Branching on symmetry in a 2-RDM bound: 7 electrons in 6 orbitals of VF₂(CO)₂

VF₂(CO)₂, tetrahedral at the metal. Bond lengths in Å: C6–O7 1.15. We keep 7 electrons in 6 localized ROHF/6-31G orbitals of the doublet, and freeze the other 62. Filled in the mean field: 1 = sp(C6), 2 = π(C6–O7), 3 = d(V). Half filled: 4 = dxy(V). Empty: 5 = π*(C6–O7), 6 = dyz(V).

H = Σ h_pq E_pq + ½ Σ (pq|rs)(E_pq E_rs − δ_qr E_ps), where E_pq = a_p†a_q + b_p†b_q, and a and b annihilate up and down electrons. Our bounds are for this finite model, defined by these rounded integrals, with h_pq = h_qp, (pq|rs) = (qp|rs) = (rs|pq) and all others zero. Repulsion integrals under 2 were replaced by their mean field. All energies are in millihartree.
h11 = −3164, h22 = −2644, h33 = −2606, h44 = −2657, h55 = −2502, h66 = −2497, h12 = 6, h13 = 57, h15 = 7, h23 = 77, h25 = −172, h35 = 2, h46 = −27
(11|11) = 659, (11|22) = 359, (11|33) = 355, (11|44) = 339, (11|55) = 496, (11|66) = 326, (22|22) = 646, (22|33) = 209, (22|44) = 193, (22|55) = 488, (22|66) = 185, (33|33) = 528, (33|44) = 556, (33|55) = 306, (33|66) = 546, (44|44) = 707, (44|55) = 290, (44|66) = 638, (55|55) = 525, (55|66) = 281, (66|66) = 676
(12|12) = 16, (13|13) = 20, (14|14) = 5, (15|15) = 62, (16|16) = 3, (23|23) = 8, (25|25) = 131, (34|34) = 22, (35|35) = 61, (36|36) = 19, (45|45) = 4, (46|46) = 26, (56|56) = 3
(11|12) = −2, (11|13) = −17, (11|15) = −5, (11|23) = −33, (11|25) = 100, (11|35) = −55, (11|46) = 11, (22|13) = −7, (22|23) = 2, (22|25) = −124, (22|35) = −73, (22|46) = 4, (33|13) = 2, (33|23) = 12, (33|25) = 48, (33|35) = 91, (44|12) = 2, (44|13) = −5, (44|15) = 4, (44|23) = 18, (44|25) = 44, (44|35) = 114, (55|13) = −13, (55|15) = 3, (55|23) = −21, (55|25) = 24, (55|35) = −63, (55|46) = 4, (66|13) = 5, (66|23) = 18, (66|25) = 43, (66|35) = 113
(12|13) = −14, (12|15) = 30, (13|15) = −28, (13|23) = 3, (13|25) = −4, (13|35) = 6, (14|16) = 3, (14|34) = −2, (14|36) = 2, (15|23) = −2, (15|25) = 2, (15|35) = −2, (16|34) = −2, (16|36) = 2, (23|25) = −24, (23|35) = 15, (24|34) = 2, (25|35) = −3, (34|45) = 8, (35|46) = −2, (36|56) = 7

We want a narrow window on the energy E of the lowest doublet. Does symmetry help more than further positivity conditions? The variational 2-RDM (two-electron reduced density matrix) lower bound, or bootstrap, is a semidefinite program. Its unknowns are the one- and two-body moments (expectation values), and it minimizes ⟨H⟩ under conditions that the true state meets. The moments that it finds, the minimizer, need not be those of any state. They can be taken real, and averaged over spin rotations and the changes of orbitals' signs that leave H unchanged. For an open shell, averaging over rotations makes the program smaller but the bound weaker. We start with the sum rules ⟨N⟩ = 7, ⟨E_pq N⟩ = 7⟨E_pq⟩ and ⟨S²⟩ = ¾, and with ⟨O†O⟩ ≥ 0 for every O that removes two electrons (the P condition), adds two (Q) or moves one (G). Our plan from the start is to branch on a symmetry. In the first step we compare that with some cheap conditions, and then we set a target for the gap. At each later step we try further conditions, going on to larger ones, up to a limit, if none gains much. We shortlist them by their results, and from that list keep the cheapest that meets the target, or else the cheapest that gains at least half as much as the best.

For orbital 1, say, α1 = a1†a1, β1 = b1†b1, α1′ = 1 − α1, n1 = E11, m1 = 2 − n1, q1 = n1 − 1, S1 is its spin, and z1, s1 and d1 project on zero, single and double occupation. A configuration lists the number of electrons in each orbital. The upper bound comes from a trial state, here the lowest doublet eigenvector, at −11923.278. Its main configurations, with their weights rounded down, are 222100 97.3%, 202120 1.4%, 220120 0.31%, 220102 0.28%, 022120 0.24%, 212110 0.14%. Numbers are computed in floating point unless they are called proved. Proved bounds are rounded outwards. Unproved energies and gains can be off by 1 in their last digit, as we round them so that they add up. Working uses the printed numbers, an expectation value given without working uses the unrounded moments, and a 0 may be a small number rounded.

Step 1. P, Q and G give −11928.098, which leaves a gap of 4.820. We show a few of the moments, rounded, in units of 10⁻⁴. We mostly pick ones that differ a lot from the trial state's, or that a test below depends on.
moment | meaning | trial state | minimizer
d5 | π*(C6–O7) doubly occupied | 205 | 257
m3 | holes in d(V) | 136 | 409
n6 | electrons in dyz(V) | 61 | 276
m3n5 | holes in d(V) times electrons in π*(C6–O7) | 142 | 638
S4·S5 | spin correlation of dxy(V) and π*(C6–O7) | −8 | −124
E53 | an electron from d(V) to π*(C6–O7) | −113 | −383
E53² | a pair from d(V) to π*(C6–O7) | −1102 | −1654
Against the trial state, the minimizer changes the terms of H that move no electrons by +9.27. Among the others, it saves most on moving an electron from d(V) to π*(C6–O7) (−6.95), then a pair from d(V) to π*(C6–O7) (−3.37).

To find the numbered tests, we scan thousands of simple inequalities at the minimizer, and pick a few that it breaks, favouring short ones with a large estimated gain.

(1) X = β4 + β5 − α5 takes integer values, so X(X − 1) ≥ 0.
⟨½X(X − 1)⟩ = ⟨α5 − β4α5 + β4β5 − α5β5⟩ = 270 − 202 + 119 − 257 = −70, which is impossible. The trial state gives 9.4.

Erdahl's T2 condition is ⟨O†O + OO†⟩ ≥ 0 for any sum O of products of a creator followed by two annihilators. The three-body terms cancel. T2′ extends T2 by letting each of its two squares add its own single annihilators, on any of the same orbitals, to O. Braces limit O to some orbitals. Three sets in braces give the orbitals for each of O's three factors. Doublet or quartet limits O to that spin. We can ask that a few orbitals have a positive reduced density matrix, with only the electron numbers and spins that the other orbitals can complete. Its higher moments are new unknowns, shared with any other condition on those orbitals.
A condition's cost is its number of Lagrange multipliers: one for an equation or inequality, and r(r + 1)/2 for each spin block with r rows, which makes 2034 for P, Q and G. Its least eigenvalue is that of its matrix at the current minimizer, in the moments' units, with a row for each distinct product of operators. Its gain is the rise in the bound when we add it and solve again. A density matrix has a row for each allowed state. Higher moments are chosen to make the least eigenvalue as large as possible, even where kept conditions share them.
To search for good orbitals for a type of condition, we estimate the gains of many choices, solve with up to three of the most promising, and list the best. Other candidates may just take the orbitals of a numbered test. In all we solve with 10 conditions, and list 5.
condition | cost | least eigenvalue | gain
density matrix of {4,5} | 15 | −17 | 0.226
(1) for every choice of orbitals | 30 | – | 0.245
T2 on {4,5} | 39 | −69 | 0.226
doublet T2 on {3,5}†{4}{2,3,5} | 78 | −150 | 0.643
T2′ on {3,5}†{4}{3,5} | 115 | −154 | 1.397

Now consider symmetry. Every term of H changes the number of electrons in {4,6} by an even amount, so an eigenstate can be taken to have a definite parity there, which is that of the number of singly occupied orbitals.
{4,6} is odd in the trial state, which requires 1 − s4 − s6 = 0. The minimizer has ⟨1 − s4 − s6⟩ = 10000 − 9948 − 68 = −16, which shows that it mixes in the other parity.

We can add the density matrix of such a set with both parities, or branch: solve once with only its even states and once with only its odd ones, and take the lower of the two bounds.
orbitals | both parities | even | odd | gain
{4,6} | −11927.791 | −11864.500 | −11927.319 | 0.779
As planned, we branch on {4,6}, which gains less than the best of the conditions above, even though we put a low cap on their cost. The density matrix with both parities already gives 0.307 of that gain. Adding all of T1 instead, as defined below, would gain 3.380 at a cost of 2695. The even branch is already above the trial state, so only the odd one needs more work, and its gap is 4.041. We set a target of 0.4. From now on, a density matrix keeps only the states that can occur in that branch.

Step 2.
moment | meaning | trial state | minimizer
n6 | electrons in dyz(V) | 61 | 234
z3 | d(V) empty | 60 | 144
n5n6 | electrons in π*(C6–O7) times electrons in dyz(V) | 3 | 325
S2·S4 | spin correlation of π(C6–O7) and dxy(V) | −1 | 78
E53 | an electron from d(V) to π*(C6–O7) | −113 | −287

T1 is like T2, but for products of three annihilators. The negative eigenvalues of the whole T1 matrix, over spin orbitals, add up to −1256 in those units, with most weight on products of the orbitals 346 (22%), 245 (18%), 355 (10%) and 356 (9%). Those of T2 add up to −7648, led by 3†34 (7%), 5†45 (6%), 5†36 (6%) and 3†35 (5%).

(2) W = 2 S3·S4 + S3·S5 vanishes unless d(V) has an unpaired electron. If only orbital 4 has one too, W ≥ −3/2, and if only 5 has, W ≥ −¾. If both have, W is ¾ in the quartet and −¾ ± ½√3 in the doublets. So, rounding down, W ≥ −(13/8) s3.
⟨(13/8) s3 + 2 S3·S4 + S3·S5⟩ = (13/8)(11) + 2(−53) + (−8) ≈ −96, which is impossible. The trial state gives 19.8. Mixing in 96/115.8 ≈ 83% of the trial state would repair it, so alone it can close at most that much of the gap.

(3) While π(C6–O7) holds one electron, the other orbitals have spin 0 or 1, to make ½ in all. Then S2·S = ½(S² + S2² − (S − S2)²) is ¾ or −¼. So S2·S ≤ ¾ s2.
⟨S2·S⟩ = ⟨¾ s2 + S1·S2 + S2·S3 + S2·S4 + S2·S5 + S2·S6⟩ = ¾(57) + 0 + (−1) + 78 + (−10) + 22 ≈ 132
⟨¾ s2 − S2·S⟩ = ¾(57) − 132 ≈ −89, which is impossible. The trial state gives 13.

We solve with 15 conditions, and list 9.
condition | cost | least eigenvalue | gain
(3) alone | 1 | – | 0.120
(2) alone | 1 | – | 0.137
T1 on {3,5,6} | 37 | −35 | 0.313
T1 on {6}{3,5}{3,4,5} | 42 | −56 | 0.947
quartet T2 on {3,4,5} | 45 | −91 | 0.887
density matrix of {2,3,5} | 98 | −7.1 | 1.458
density matrix of {3,4,5} | 99 | −12 | 1.391
T2′ on {3,5}†{5}{2,3} | 115 | −20 | 0.280
T2′ on {3,5}†{4}{3,5} | 115 | −154 | 1.174
We keep T1 on {6}{3,5}{3,4,5}, and the gap falls to 3.094.

Step 3.
moment | meaning | trial state | minimizer
n6 | electrons in dyz(V) | 61 | 200
z3 | d(V) empty | 60 | 135
n5n6 | electrons in π*(C6–O7) times electrons in dyz(V) | 3 | 292
E53 | an electron from d(V) to π*(C6–O7) | −113 | −294
E43E54 | electrons from d(V) to dxy(V) and from dxy(V) to π*(C6–O7) | −404 | −932

The negative eigenvalues of T1 add up to −961, led by 245 (14%), 346 (13%), 355 (11%) and 345 (10%). Those of T2 add up to −5550, led by 3†34 (5%), 5†26 (4%), 5†36 (4%) and 5†45 (4%).

(4) This tests the amplitude for moving an electron from d(V) to π*(C6–O7) with the T2 operators u = b3†a3a5, v = b5†a3a5, w = b4†a3a4 and x = b4†a4a5, writing (u,v) for ⟨u†v + vu†⟩.
(u,u) = ⟨α3β3′α5 + α3′β3α5′⟩ = ⟨α3′ − α3′β3′ − α3′α5 + β3′α5⟩ = 142 − 135 − 119 + 116 = 4
(v,v) = ⟨α3α5β5′ + α3′α5′β5⟩ = ⟨α5 − α3′α5 + α3′β5 − α5β5⟩ = 257 − 119 + 116 − 241 = 13
(w,w) = ⟨α3α4β4′ + α3′α4′β4⟩ = ⟨α4 − α3′α4 + α3′β4 − α4β4⟩ = 5000 − 95 + 74 − 39 = 4940
(x,x) = ⟨α4β4′α5 + α4′β4α5′⟩ = ⟨β4 − α4β4 + α4α5 − β4α5⟩ = 5000 − 39 + 130 − 131 = 4960
(u,v) = ⟨b5†b3α3′ − b5†b3α5⟩ = 6 − 26 = −20
(u,w) = ⟨−a5†b4†b3a4⟩ = 369
(u,x) = ⟨−a3†b4†b3a4⟩ = −21
(v,w) = ⟨−a4†b5†b4a5⟩ = −2
(v,x) = ⟨−a4†b5†b4a3⟩ = 369
(w,x) = ⟨−a5†a3α4 + a5†a3β4⟩ = −97 + (−273) = −370
For O = 18u + 14v − w − x, (O,O) = 324(4) + 196(13) + 4940 + 4960 + 504(−20) − 36(369) − 36(−21) − 28(−2) − 28(369) + 2(−370) = −19880, which is impossible. The trial state gives 6412. So alone it can close at most 19880/26292 ≈ 76% of the gap.

We solve with 11 conditions, and list 7.
condition | cost | least eigenvalue | gain
(4) alone | 1 | – | 0.479
(4) with any coefficients | 10 | −39 | 0.517
quartet T2 on {3,5}†{2,5}{3,5} | 21 | −28 | 0.504
density matrix of {2,3,5} | 98 | −5.4 | 0.927
density matrix of {3,4,5} | 99 | −9.0 | 0.964
T2′ on {3,5}†{5}{2,3} | 115 | −19 | 0.273
T1 on {2,4}{3,5}{3,4,5} | 115 | −57 | 0.252
We keep (4) with any coefficients, and the gap falls to 2.577.

Step 4.
moment | meaning | trial state | minimizer
n6 | electrons in dyz(V) | 61 | 192
n5n6 | electrons in π*(C6–O7) times electrons in dyz(V) | 3 | 303
S1·S6 | spin correlation of sp(C6) and dyz(V) | 0 | −9
E53 | an electron from d(V) to π*(C6–O7) | −113 | −217
E61E43 | electrons from sp(C6) to dyz(V) and from d(V) to dxy(V) | 70 | 676
Against the trial state, the minimizer changes the terms of H that move no electrons by +5.61. Among the others, it saves most on moving an electron from d(V) to π*(C6–O7) (−3.37), then a pair from d(V) to π*(C6–O7) (−1.74).

The negative eigenvalues of T1 add up to −669, led by 346 (15%), 245 (14%), 355 (12%) and 255 (7%). Those of T2 add up to −4772, led by 5†26 (7%), 3†25 (5%), 5†36 (4%) and 5†45 (4%).

(5) The spin of dyz(V) can couple to sp(C6) only while that holds one electron, and S1·S6 is −¾ in a singlet and ¼ in a triplet. So S1·S6 ≥ −¾ s1.
⟨¾ s1 + S1·S6⟩ = ¾(2) + (−9) = −7.5, which is impossible. The trial state gives 0.4.

(6) This tests the amplitude for moving a pair from sp(C6) to π*(C6–O7) with the T2′ operators u = a1, v = b1†a5b5 and w = a3†a4a6.
⟨uu†⟩ = ⟨α1′⟩ = 32
(v,v) = ⟨β1′α5β5 + β1α5′β5′⟩ = ⟨1 − β1′ − α5 − β5 + β1′α5 + β1′β5 + α5β5⟩ = 10000 − 32 − 250 − 250 + 32 + 32 + 233 = 9765
(w,w) = ⟨α3′α4α6 + α3α4′α6′⟩ = ⟨1 − α3′ − α4 − α6 + α3′α4 + α3′α6 + α4α6⟩ = 10000 − 125 − 4997 − 96 + 90 + 73 + 46 = 4991
⟨vu†⟩ = ⟨a5†b5†b1a1⟩ = −543
⟨wu†⟩ = ⟨a4†a6†a3a1⟩ = −218
(v,w) = 0
For O = 34u + 2v + w and R = 2v + w, ⟨R†R + OO†⟩ = 1156(32) + 4(9765) + 4991 + 136(−543) + 68(−218) + 4(0) = −7629, which is impossible. The trial state gives 4802.

We solve with 15 conditions, and list 8.
condition | cost | least eigenvalue | gain
(5) alone | 1 | – | 0.021
(6) with any coefficients | 6 | −7.6 | 0.102
(5) for every choice of orbitals | 30 | – | 0.028
T1 on {2,3,5} | 37 | −13 | 0.063
quartet T2 on {3,5}†{2,4,5}{3,4,5} | 78 | −33 | 0.400
density matrix of {2,3,5} | 98 | −5.3 | 0.771
density matrix of {3,4,5} | 99 | −2.1 | 0.447
T2′ on {3,5}†{2}{3,5} | 115 | −25 | 0.395
We keep quartet T2 on {3,5}†{2,4,5}{3,4,5}, and the gap falls to 2.177.

Step 5.
moment | meaning | trial state | minimizer
z2 | π(C6–O7) empty | 149 | 155
S2·S4 | spin correlation of π(C6–O7) and dxy(V) | −1 | −100
S4·S5 | spin correlation of dxy(V) and π*(C6–O7) | −8 | 58
E53 | an electron from d(V) to π*(C6–O7) | −113 | −189
E53² | a pair from d(V) to π*(C6–O7) | −1102 | −1301

The negative eigenvalues of T1 add up to −644, led by 245 (26%), 345 (11%), 346 (9%) and 355 (8%). Those of T2 add up to −3752, led by 5†45 (7%), 2†24 (6%), 4†25 (5%) and 2†34 (4%).

(7) The spin of π(C6–O7) can't pair fully with dxy(V) and dyz(V) at once. They have spin j ≤ 1, and its product with a spin ½ is at least −(j + 1)/2. So S2·(S4 + S6) ≥ −s2.
⟨s2 + S2·S4 + S2·S6⟩ = 50 + (−100) + (−1) = −51, which is impossible. The trial state gives 14.3.

We solve with 20 conditions, and list 9.
condition | cost | least eigenvalue | gain
T1 on {3,4} | 3 | −4.1 | 0.004
T1 on {4}{2,4}{3,5} | 24 | −74 | 0.048
density matrix of {2,4,6} | 28 | −5.3 | 0.007
(7) for every choice of orbitals | 60 | – | 0.021
density matrix of {2,3,5} | 98 | −2.9 | 0.403
T2′ on {3,5}†{2}{3,5} | 115 | −22 | 0.113
quartet T2 on {1,4}†{1,3,4,6}{2,3,4,6} | 210 | −10 | 0.062
T1 on {1,2,3,5} | 220 | −28 | 0.767
T2′ on {2,3}†{2,5}{2,3,5} | 274 | −23 | 0.162
We keep the density matrix of {2,3,5}, and the gap falls to 1.774.

Step 6.
moment | meaning | trial state | minimizer
n6 | electrons in dyz(V) | 61 | 135
m2q4 | holes in π(C6–O7) times excess electrons in dxy(V) | 0 | −58
n5n6 | electrons in π*(C6–O7) times electrons in dyz(V) | 3 | 140
E53 | an electron from d(V) to π*(C6–O7) | −113 | −155
E42² | a pair from π(C6–O7) to dxy(V) | 0 | −5

The negative eigenvalues of T1 add up to −417, led by 346 (14%), 245 (12%), 236 (11%) and 255 (7%). Those of T2 add up to −2675, led by 3†15 (6%), 5†36 (6%), 5†45 (5%) and 3†16 (5%).

(8) An orbital that is empty or doubly occupied acts as a spin ½ (Anderson's pseudospin), which adding a pair flips. W = ¼[(n2 − 1)(n4 − 1) − (E24² + E42²)] is a product of the pseudospins of π(C6–O7) and dxy(V). It is ¼ or −¾ if neither is singly occupied, and otherwise 0. So W ≤ ¼(1 − s4).
⟨¼(1 − s4) − W⟩ = ⟨¼ − ¼ q4 − ¼ s4 + ¼ m2q4 + ½ E42²⟩ = 2500 − ¼(6) − ¼(9955) + ¼(−58) + ½(−5) = −7.25, which is impossible. The trial state gives 0.2.

A triangle inequality says that the probabilities of an occupation pattern on three spin orbitals and of its opposite have a nonnegative sum.
We solve with 30 conditions, and list 12. From a long list like this one we also drop some at random, but never the best of all.
condition | cost | least eigenvalue | gain
density matrix of {2,4} | 15 | −3.5 | 0.005
T2′ on {1}†{6}{1,3} | 58 | −5.5 | 0.008
density matrix of {1,3,5} | 98 | −2.1 | 0.588
density matrix of {3,4,5,6} | 208 | −3.7 | 1.520
T1 on {1,2,3,5} | 220 | −18 | 0.564
T1 on {3,6}{1,4,5}{3,4,6} | 281 | −15 | 0.178
T2 on {2,3,4,5}†{1}{3,4,5} | 378 | −24 | 0.372
all triangle inequalities | 440 | −9.2 | 0.043
T2′ on {1,3}†{3,6}{1,3,4,6} | 583 | −27 | 0.211
T1 on {1,2,3,4,5} | 875 | −19 | 0.654
quartet T2 on {3,4,5}†{1,3,4,5,6}{2,3,4,5,6} | 1035 | −29 | 0.519
T2′ on {3,4,5,6}†{3,5}{3,4,5,6} | 1806 | −62 | 1.179
We keep the density matrix of {3,4,5,6}, and the gap falls to 0.254.

That meets the target. Without branching, the same additions and the density matrix of {4,6} with both parities would leave 0.327. For comparison, the odd branch would leave 1.047 with all of T1 at a cost of 2695, or 0.101 with all of T2′ at a cost of 30201.

For the member of the multiplet with Sz = S, which S₊ annihilates, instead of the average over rotations, P, Q and G alone would cost 5772 and leave an energy gap of 2.544.

For the conditions that we kept, the Lagrange multipliers write H as a constant plus terms with nonnegative expectation values (a sum-of-squares certificate, too long to print). Rounding them and the trial state, checking in exact arithmetic and rounding the result outwards proves that the even branch is at least −11864.501, and that −11923.532 ≤ E ≤ −11923.277.
Evaluating the certificate in the trial state shows where the remaining gap is, rounded so as to add up: 0.013 in P, 0.061 in Q, 0.134 in G, 0.004 in quartet T2 on {3,5}†{2,4,5}{3,4,5}, 0.021 in the density matrix of {2,3,5} and 0.021 in the density matrix of {3,4,5,6}. The other conditions have under 0.001 each.